A contact force in a linear-plus-cubic potential

(a) A particle on the line has H = −d²/dx² − (1/2)δ(x) + V with V = 2|x|³ + |x|/2 (ħ²/2m = 1). Enclose its lowest energy E₀.
(b) As in (a), with V = 9|x|³ + |x|/2.

Bounds are rounded outwards (lower ones down, upper ones up). Gaps and percentages come from the rounded numbers as printed.

(a) The ground state is even, so work on x > 0. The energy is ∫(ψ′² + Vψ²) − (1/4)ψ(0)². Completing the square with any W gives ∫((ψ′ + Wψ)² + Uψ²), with U = V + W′ − W², plus a boundary term. The boundary term is (W(0) − 1/4)ψ(0)², so W(0) = 1/4 gives E₀ ≥ inf U.

For W = 1/4, U = 2x³ + x/2 − 1/16, and
  U + 1/16 = 2x³ + x/2 ≥ 0
so E₀ ≥ −1/16 > −0.063.

With W = 1/4 + ax, inf U is largest near a = 1.23. For W = 1/4 + 4x/3, U = 2x³ + x/2 + 4/3 − (16x²/9 + 2x/3 + 1/16), and
  U − 19/20 = 2x³ − 16x²/9 − x/6 + 77/240 = 2x(x − 2/3)² + (8/9)(x − 19/32)² + 43/5760 ≥ 0
so E₀ ≥ 19/20 = 0.95.

Upper bound. In this form of the energy a trial state needs no condition at 0. Take ψ = (1 + 3x)φ with φ = e^(−5x/2), so that ψ′/φ = 1/2 − 15x/2. Averaging over the normalized φ², ⟨xⁿ⁺¹⟩/⟨xⁿ⟩ = (n + 1)/5, so ⟨x⟩ = 1/5, ⟨x²⟩ = 2/25, ⟨x³⟩ = 6/125, ⟨x⁴⟩ = 24/625 and ⟨x⁵⟩ = 24/625. Then
  norm = ⟨9x² + 6x + 1⟩ = 18/25 + 6/5 + 1 = 73/25
  kinetic = ⟨225x²/4 − 15x/2 + 1/4⟩ = 9/2 − 3/2 + 1/4 = 13/4
  potential = ⟨18x⁵ + 12x⁴ + 13x³/2 + 3x² + x/2⟩ = 432/625 + 288/625 + 39/125 + 6/25 + 1/10 = 451/250
Also ψ(0)²/∫φ² = 5, so E₀ ≤ (13/4 + 451/250 − 5/4)/(73/25) = 951/730 < 1.303.

Take ψ = (1 + 3x + 7x²)φ with φ = e^(−7x/2), so that ψ′/φ = −49x²/2 + 7x/2 − 1/2. Averaging over the normalized φ², ⟨xⁿ⁺¹⟩/⟨xⁿ⟩ = (n + 1)/7, so ⟨x⟩ = 1/7, ⟨x²⟩ = 2/49, ⟨x³⟩ = 6/343, ⟨x⁴⟩ = 24/2401, ⟨x⁵⟩ = 120/16807, ⟨x⁶⟩ = 720/117649 and ⟨x⁷⟩ = 720/117649. Then
  norm = ⟨49x⁴ + 42x³ + 23x² + 6x + 1⟩ = 24/49 + 36/49 + 46/49 + 6/7 + 1 = 197/49
  kinetic = ⟨2401x⁴/4 − 343x³/2 + 147x²/4 − 7x/2 + 1/4⟩ = 6 − 3 + 3/2 − 1/2 + 1/4 = 17/4
  potential = ⟨98x⁷ + 84x⁶ + 141x⁵/2 + 33x⁴ + 27x³/2 + 3x² + x/2⟩ = 1440/2401 + 8640/16807 + 8460/16807 + 792/2401 + 81/343 + 6/49 + 1/14 = 79903/33614
Also ψ(0)²/∫φ² = 7, so E₀ ≤ (17/4 + 79903/33614 − 7/4)/(197/49) = 81969/67571 < 1.214.

So 0.950 ≤ E₀ ≤ 1.214, a gap of 21% of the height above the sum of min V and the bare contact level (1.25). Numerically (uncertified) E₀ ≈ 1.1827. On the same scale the lower bounds −0.063 and 0.950 miss it by 100% and 19%, and the upper bounds 1.303 and 1.214 by 9.6% and 2.5%.

(b) The boundary term is (W(0) − 1/4)ψ(0)², so W(0) = 1/4 gives E₀ ≥ inf U.

For W = 1/4, U = 9x³ + x/2 − 1/16, and
  U + 1/16 = 9x³ + x/2 ≥ 0
so E₀ ≥ −1/16 > −0.07.

With W = 1/4 + ax, inf U is largest near a = 2.23. For W = 1/4 + 2x, U = 9x³ + x/2 + 2 − (4x² + x + 1/16), and
  U − 13/8 = 9x³ − 4x² − x/2 + 5/16 = 9x(x − 1/3)² + 2(x − 3/8)² + 1/32 ≥ 0
so E₀ ≥ 13/8 > 1.62.

Upper bound. Take ψ = (1 + 3x)φ with φ = e^(−3x), so that ψ′/φ = −9x. Averaging over the normalized φ², ⟨xⁿ⁺¹⟩/⟨xⁿ⟩ = (n + 1)/6, so ⟨x⟩ = 1/6, ⟨x²⟩ = 1/18, ⟨x³⟩ = 1/36, ⟨x⁴⟩ = 1/54 and ⟨x⁵⟩ = 5/324. Then
  norm = ⟨9x² + 6x + 1⟩ = 1/2 + 1 + 1 = 5/2
  kinetic = ⟨81x²⟩ = 9/2
  potential = ⟨81x⁵ + 54x⁴ + 27x³/2 + 3x² + x/2⟩ = 5/4 + 1 + 3/8 + 1/6 + 1/12 = 23/8
Also ψ(0)²/∫φ² = 6, so E₀ ≤ (9/2 + 23/8 − 3/2)/(5/2) = 47/20 = 2.35.

Take ψ = (1 + 4x + 12x²)φ with φ = e^(−9x/2), so that ψ′/φ = −54x² + 6x − 1/2. Averaging over the normalized φ², ⟨xⁿ⁺¹⟩/⟨xⁿ⟩ = (n + 1)/9, so ⟨x⟩ = 1/9, ⟨x²⟩ = 2/81, ⟨x³⟩ = 2/243, ⟨x⁴⟩ = 8/2187, ⟨x⁵⟩ = 40/19683, ⟨x⁶⟩ = 80/59049 and ⟨x⁷⟩ = 560/531441. Then
  norm = ⟨144x⁴ + 96x³ + 40x² + 8x + 1⟩ = 128/243 + 64/81 + 80/81 + 8/9 + 1 = 1019/243
  kinetic = ⟨2916x⁴ − 648x³ + 90x² − 6x + 1/4⟩ = 32/3 − 16/3 + 20/9 − 2/3 + 1/4 = 257/36
  potential = ⟨1296x⁷ + 864x⁶ + 432x⁵ + 120x⁴ + 29x³ + 4x² + x/2⟩ = 8960/6561 + 2560/2187 + 640/729 + 320/729 + 58/243 + 8/81 + 1/18 = 55717/13122
Also ψ(0)²/∫φ² = 9, so E₀ ≤ (257/36 + 55717/13122 − 9/4)/(1019/243) < 2.18.

So 1.62 ≤ E₀ ≤ 2.18, a gap of 26% of the height above the sum of min V and the bare contact level (2.19). Numerically (uncertified) E₀ ≈ 2.126. On the same scale the lower bounds −0.07 and 1.62 miss it by 100% and 23%, and the upper bounds 2.35 and 2.18 by 10% and 2.5%.